11 repelling beads joined by 10 springs into a tree

Classical beads a to k move in a plane. Each of the springs ab, bc, bh, bi, bj, bk, cd, de, df, dg has the energy r²/2, and each of the 55 pairs of beads adds 1/r, r being their distance. Springs can cross. Enclose the lowest energy E₀.

Bounds are rounded outwards (lower ones down, upper ones up), the best c down, and energies in other dimensions up. Unless stated otherwise, gaps come from the printed bounds.

For any w > 0, 1/r ≥ m(w) − wr²/2 with m = (3/2)w^(1/3), and equality at w = 1/r³. Giving each pair a weight w leaves Σ m(w) plus a quadratic form in the positions, with the matrix Ω = L − L(w), where L is the springs' graph Laplacian and L(w) that of the weights. So Ω ⪰ 0 proves E₀ ≥ Σ m(w).

Equal weights. The degrees are 1, 6, 2, 4, 1, 1, 1, 1, 1, 1, 1, and det(λ − L) = λ(λ − 1)⁶(λ⁴ − 14λ³ + 59λ² − 72λ + 11). Its lowest nonzero root, 0.1775, must cover the eigenvalue 11w of L(w), so w = 0.01613 (rounded down) and E₀ ≥ 20.84.

Paths. There are 10, 22, 8, 15 pairs at graph distances D = 1, 2, 3, 4. Try w = c/D³. By Cauchy–Schwarz a pair's r² is at most D times the sum of r² along a shortest path, so it loads each spring there by c/D², shared equally among such paths. The loads, divided by c, are
bc: 1 + 6/4 + 8/9 + 15/16 = 4.3264
cd: 1 + 4/4 + 8/9 + 15/16 = 3.8264
ab bh bi bj bk: 1 + 5/4 + 1/9 + 3/16 = 2.5486
de df dg: 1 + 3/4 + 1/9 + 5/16 = 2.1736
Loads up to 1 keep Ω ⪰ 0, so c ≈ 0.2311. The unrounded c gives m ≈ 0.9206, 0.4603, 0.3069, 0.2301 and E₀ ≥ 25.23. Testing Ω directly allows c = 0.3276, for 28.35.

Free weights. E is convex in the Gram matrix of the beads, so its minimum in 10 dimensions is easy to find, and its unrounded distances give the best w, here rounded down.
pairs | D | r | w | m | r in 2D
ab bh bi bj bk | 1 | 1.396 | 0.367 | 1.0739 | 1.28–1.48
bc | 1 | 1.904 | 0.144 | 0.7862 | 2.04
cd | 1 | 1.744 | 0.188 | 0.8593 | 1.79
de df dg | 1 | 1.291 | 0.464 | 1.1613 | 1.27–1.35
ac ch ci cj ck | 2 | 2.695 | 0.051 | 0.5563 | 1.89–3.51
ah ai aj ak hi hj hk ij ik jk | 2 | 2.092 | 0.109 | 0.7165 | 1.38–2.75
bd | 2 | 3.647 | 0.0206 | 0.4112 | 3.83
ce cf cg | 2 | 2.657 | 0.0533 | 0.5645 | 2.44–3.14
ef eg fg | 2 | 1.907 | 0.144 | 0.7862 | 1.60–2.45
ad dh di dj dk | 3 | 4.301 | 0.0125 | 0.3481 | 3.48–5.30
be bf bg | 3 | 4.459 | 0.0112 | 0.3356 | 4.33–5.18
ae af ag eh ei ej ek fh fi fj fk gh gi gj gk | 4 | 5.067 | 0.00768 | 0.2959 | 3.61–6.65
Ω has the diagonal 0.11, 3.967, 1.253, 2.337, 0.145, 0.145, 0.145, 0.11, 0.11, 0.11, 0.11, and exact elimination finds only the positive pivots 0.110, 0.339, 0.293, 0.803, 0.0008, 0.0008, 0.0006, 0.001, 0.001, 0.0007. So E₀ ≥ 32.09. Weights of 14 digits (0.02 s) give 32.11, and with the best of 150 descents in 2D,
32.11 ≤ E₀ ≤ 33.30.

Relative to the upper bound, the gap is 37% with equal weights, 24% with paths, 15% with the best c and 3.6% with free weights. The relaxed optimum spans 7 dimensions (numerically), with Σx² = 49.8, 2.19, 2.19, 2.19, 2.19, 1.82, 1.82 along its principal axes. The trial has Σx² = 57.0, 8.66. Of the gap, from unrounded values, 0.6% is the quadratic form Ω, and the tangents lose 99.4%, led by the rows of ah (51.8%), ac (16.6%) and ae (12.0%). The best energies found in 1D (39.96) and in 3D (32.38) obey the same bound.